The hyperfine ground state of an organic triplet with 13 nuclei

A spin 1, S₁, has H = Σ A S₁·I (model values, MHz) with 4 × ¹H (I = 1/2, A = 40), 1 × ¹⁴N (I = 1, A = 15), 2 × ¹H (I = 1/2, A = 8), 2 × ¹³C (I = 1/2, A = 5), 2 × ¹⁴N (I = 1, A = 1), 1 × ¹⁴N (I = 1, A = −10) and 1 × ¹H (I = 1/2, A = −60). Bound the lowest energy E₀.

Bounds are rounded outwards (lower ones down, upper ones up), term by term in the sums for δ. Errors come from the printed bounds.

E₀ is at least the sum of the minima of H's parts, and for spins a ≤ b a dot product lies between −a(b+1) and ab. Nucleus by nucleus, E₀ ≥ −4×40×(1/2)×(1 + 1) − 15×1×(1 + 1) − 2×8×(1/2)×(1 + 1) − 2×5×(1/2)×(1 + 1) − 2×1×1×(1 + 1) − 10×1×1 − 60×1×(1/2) = −260.

Call the groups' total spins S₂ to S₈. A star of bonds has no sign problem, so by Perron–Frobenius the ground state has each at its largest size, K = 4×1/2 = 2 for S₂, 1 for S₃, 2×1/2 = 1 for S₄, 2×1/2 = 1 for S₅, 2×1 = 2 for S₆, 1 for S₇ and 1/2 for S₈. Lieb–Mattis gives its total spin, S = |2 + 1 + 1 + 1 + 2 − 1 − 1/2 − 1| = 9/2. The collinear state gives E₀ ≤ −1×(40×2 + 15×1 + 8×1 + 5×1 + 1×2 + 10×1 + 60×1/2) = −150, and group by group E₀ ≥ −40×1×(2 + 1) − 15×1×(1 + 1) − 8×1×(1 + 1) − 5×1×(1 + 1) − 1×1×(2 + 1) − 10×1×1 − 60×1×(1/2) = −219.

Slice the couplings into nested layers, each with one coupling to a sum of spins S(…):
  25 S₁·S₂ ≥ −25×1×(2 + 1) = −75
  7 S₁·S(2,3) ≥ −7×1×(3 + 1) = −28
  3 S₁·S(2,3,4) ≥ −3×1×(4 + 1) = −15
  4 S₁·S(2,3,4,5) ≥ −4×1×(5 + 1) = −24
  S₁·S(2…6) ≥ −1×1×(7 + 1) = −8
  −10 S₁·S₇ ≥ −10×1×1 = −10
  −60 S₁·S₈ ≥ −60×1×(1/2) = −30
So E₀ ≥ −190.

The negative couplings give at least −40, and the positive ones can be treated better. Split S₁ into 2 spins 1/2, and minimize each alone. For spin 1/2 and A > 0 the ground state has every group up and the central spin down, mixed with single flip-flops. Its energy is −ΣAK/2 − δ, where the secular equation reads δ = Σ A²K/(2ΣAK + 2δ − A). Here 2ΣAK = 220 and A²K = 40²×2 = 3200, 15²×1 = 225, 8²×1 = 64, 5²×1 = 25, 1²×2 = 2. The right side falls with δ, so upper and lower bounds alternate, starting from half the largest A:
  δ ≤ 20 gives δ ≥ 3200/220 + 225/245 + 64/252 + 25/255 + 2/259 ≥ 14.54 + 0.91 + 0.25 + 0.09 + 0.007 = 15.797
  δ ≥ 15.797 gives δ ≤ 3200/211.594 + 225/236.594 + 64/243.594 + 25/246.594 + 2/250.594 ≤ 15.13 + 0.96 + 0.27 + 0.11 + 0.008 = 16.478
  δ ≤ 16.478 gives δ ≥ 3200/212.956 + 225/237.956 + 64/244.956 + 25/247.956 + 2/251.956 ≥ 15.026 + 0.945 + 0.261 + 0.1 + 0.007 = 16.339
  δ ≥ 16.339 gives δ ≤ 3200/212.678 + 225/237.678 + 64/244.678 + 25/247.678 + 2/251.678 ≤ 15.047 + 0.947 + 0.262 + 0.101 + 0.008 = 16.365
So E₀ ≥ −40 − 2×(220/4 + 16.365) = −182.73.

From above, couple spins of sizes a and b to c (a ⊗ b → c), step by step. In a coupled state Sᵢ acts as gᵢS(X) (projection theorem), with g = 1 at first. Joining X to Y adds the energy G times the product S(X)·S(Y), where G = Σ A gᵢgⱼ over the bonds between them:
  Align S(1,8) to 3/2: g = 1/3 for spin 1/2 and 2/3 for spin 1, inner bonds −60×0.5 = −30.
  Align S(2,3) to 3: g = 1/3 for spin 1 and 2/3 for spin 2.
  Align S(5,6) to 3: g = 1/3 for spin 1 and 2/3 for spin 2.
  S(1,8) with S(2,3), 3/2 ⊗ 3 → 3/2: product (3.75 − 3.75 − 12)/2 = −6, G = 40×(2/3)×(2/3) + 15×(1/3)×(2/3) = 190/9, energy −380/3; g scales by (3.75 − 6)/3.75 = −3/5 and 8/5.
  S(1,2,3,8) with S₄, 3/2 ⊗ 1 → 5/2: product (8.75 − 3.75 − 2)/2 = 1.5, G = 8×(−2/5) = −3.2, energy −4.8; g scales by (3.75 + 1.5)/8.75 = 3/5 and 2/5.
  S(1,2,3,4,8) with S₇, 5/2 ⊗ 1 → 3/2: product (3.75 − 8.75 − 2)/2 = −3.5, G = −10×(−6/25) = 2.4, energy −8.4; g scales by (8.75 − 3.5)/3.75 = 7/5 and −2/5.
  S(1,2,3,4,7,8) with S(5,6), 3/2 ⊗ 3 → 9/2: product (24.75 − 3.75 − 12)/2 = 4.5, G = 5×(−42/125)×(1/3) + 1×(−42/125)×(2/3) = −0.784, energy −3.528.
So E₀ ≤ −30 − 380/3 − 4.8 − 8.4 − 3.528 < −173.39, with S = 9/2.

Diagonalizing 495 states certifies −180.05 ≤ E₀ ≤ −180.04 MHz. Measured from the upper end, and relative to the 30.04 that it gains below the collinear state, the errors are 266% for nuclei, 130% for groups, 33% for layers, 9.0% for δ and 22% for the coupled state. At total Sᶻ = 9/2, ⟨Sᶻ⟩ ≈ −0.641 for S₁, 1.465 for S₂, 0.871 for S₃, 0.931 for S₄, 0.962 for S₅, 1.995 for S₆, −0.743 for S₇ and −0.340 for S₈.